Classical spins with Kitaev, off-diagonal and single-ion terms on the triangular lattice, with J₁, K₁, Γ₁ and A

The infinite triangular lattice consists of the integer points (x, y), with metric R² = x² + xy + y². Each site has a classical unit vector S in three dimensions, and each pair of class 1 has the energy J₁ S·S′ + K₁ S_γS′_γ − Γ₁ n_αn_β(S_αS′_β + S_βS′_α). For the separation (x, y) from S to S′, n is the shortest integer vector along (x + y, −x, −y), γ is the axis on which n vanishes, and α, β are the axes on which n is not zero. Each site adds A(S_x + S_y + S_z)².

class | R² | example | pairs per site
1 | 1 | (0,0) to (1,0) | 3

Bound the ground-state energy per site, E₀, for (J₁, K₁, Γ₁, A) = (−5, −6, 3, −2), (1, −3, −6, −1), (1, −4, −5, 1) and (−1, 4, 1, −2).

Decimal bounds are rounded outwards (lower ones down, upper ones up). Gaps come from the printed bounds.

The Luttinger–Tisza method relaxes |S| = 1 on every site to ⟨|S|²⟩ = 1 on average. The energy is then a quadratic form in Fourier modes, so E₀ ≥ min λ(k), where λ is the lowest eigenvalue of Λ = ½ Σ M e^(ik·r), summed over the separations r, with M the matrix of a bond S·MS′ (and twice the single-ion matrix at r = 0). Here k·r = ux + vy. The nonzero upper entries are
Λ(x,x) = J₁(cos u + cos(u−v) + cos v) + K₁ cos(u−v) + A
Λ(x,y) = Γ₁ cos u + A
Λ(x,z) = Γ₁ cos v + A
Λ(y,y) = J₁(cos u + cos(u−v) + cos v) + K₁ cos v + A
Λ(y,z) = Γ₁ cos(u−v) + A
Λ(z,z) = J₁(cos u + cos(u−v) + cos v) + K₁ cos u + A

Symmetric points of the zone, with some exact eigenvalues, are:
k₁ = (0°, 0°): 3J₁ + K₁ − Γ₁ (×2), 3J₁ + K₁ + 2Γ₁ + 3A
k₂ = (180°, 0°): −J₁ − K₁ − Γ₁, and two more
k₃ = (−120°, 120°): (Γ₁ − 3J₁ − K₁)/2 (×2), (6A − 3J₁ − K₁ − 2Γ₁)/2

For (−5, −6, 3, −2), the largest singular value of M is 11 in class 1, and the single-ion term is at least −6, so term by term E₀ ≥ −3·11 − 6 = −39.
In floating point, λ = −24, −6.1047, 3/2 at the symmetric points. The least found is −24, at k₁. A grid of N steps along each reciprocal period misses at most B(2π/N)²/8, where B sums bounds on Λ's second derivatives in those phases. With B = 38, the grids N = 8, 64, 8192 (refined only where needed, in interval arithmetic) each have the least λ = −24, and so prove E₀ ≥ −27.0, −24.046, −24.0001.
Parallel spins along (−1,1,0) have energies per site, coupling by coupling, of (−15, −6, −3, 0) and E = −24. So −24.0001 ≤ E₀ ≤ −24. Relative to the size of the upper bound, the gaps were 63% (terms) and 0.00042% (Luttinger–Tisza, all from the grid and rounding).

For (1, −3, −6, −1), the largest singular value of M is 7 in class 1, and the single-ion term is at least −3, so term by term E₀ ≥ −3·7 − 3 = −24.
Here λ = −15, −12.5887, −3 at the symmetric points. The least found is −15, at k₁. With B = 28, the grids N = 8, 64, 8192 each have the least λ = −15, and so prove E₀ ≥ −17.2, −15.034, −15.0001.
Parallel spins along (1,1,1) have energies (3, −3, −12, −3) and E = −15. So −15.0001 ≤ E₀ ≤ −15. The gaps were 60% (terms) and 0.00067% (Luttinger–Tisza, all from the grid and rounding).

For (1, −4, −5, 1), the largest singular value of M is 6 in class 1, and the single-ion term is at least 0, so term by term E₀ ≥ −3·6 = −18.
Here λ = −8, −10.7178, −2 at the symmetric points. The least found is −10.7178, at k₂. With B = 24, the grids N = 8, 64, 8192 each have the least λ = −10.717798, and so prove E₀ ≥ −12.6, −10.747, −10.7178.
Collinear spins with periods (1,0), (−1,2), pointing along [439,439,−784] at (0,0); [−439,−439,784] at (0,1), have energies (−1, −0.916766, −8.809867, 0.008835) and E ≤ −10.7177. So −10.7178 ≤ E₀ ≤ −10.7177. The gaps were 68% (terms) and 0.00093% (Luttinger–Tisza, all from the grid and rounding).

For (−1, 4, 1, −2), the largest singular value of M is 3 in class 1, and the single-ion term is at least −6, so term by term E₀ ≥ −3·3 − 6 = −15.
Here λ = −3, −7.6847, −15/2 at the symmetric points. The least found is −7.6847, at k₂. With B = 10, the grids N = 8, 64, 8192 each have the least λ = −7.68466, and so prove E₀ ≥ −8.46, −7.697, −7.6847.
Collinear spins with periods (1,0), (−1,2), pointing along [−73,−73,−41] at (0,0); [73,73,41] at (0,1), have energies (1, −2.9101, −0.1065, −5.6680) and E ≤ −7.6846. So −7.6847 ≤ E₀ ≤ −7.6846. The gaps were 95% (terms) and 0.0013% (Luttinger–Tisza, all from the grid and rounding).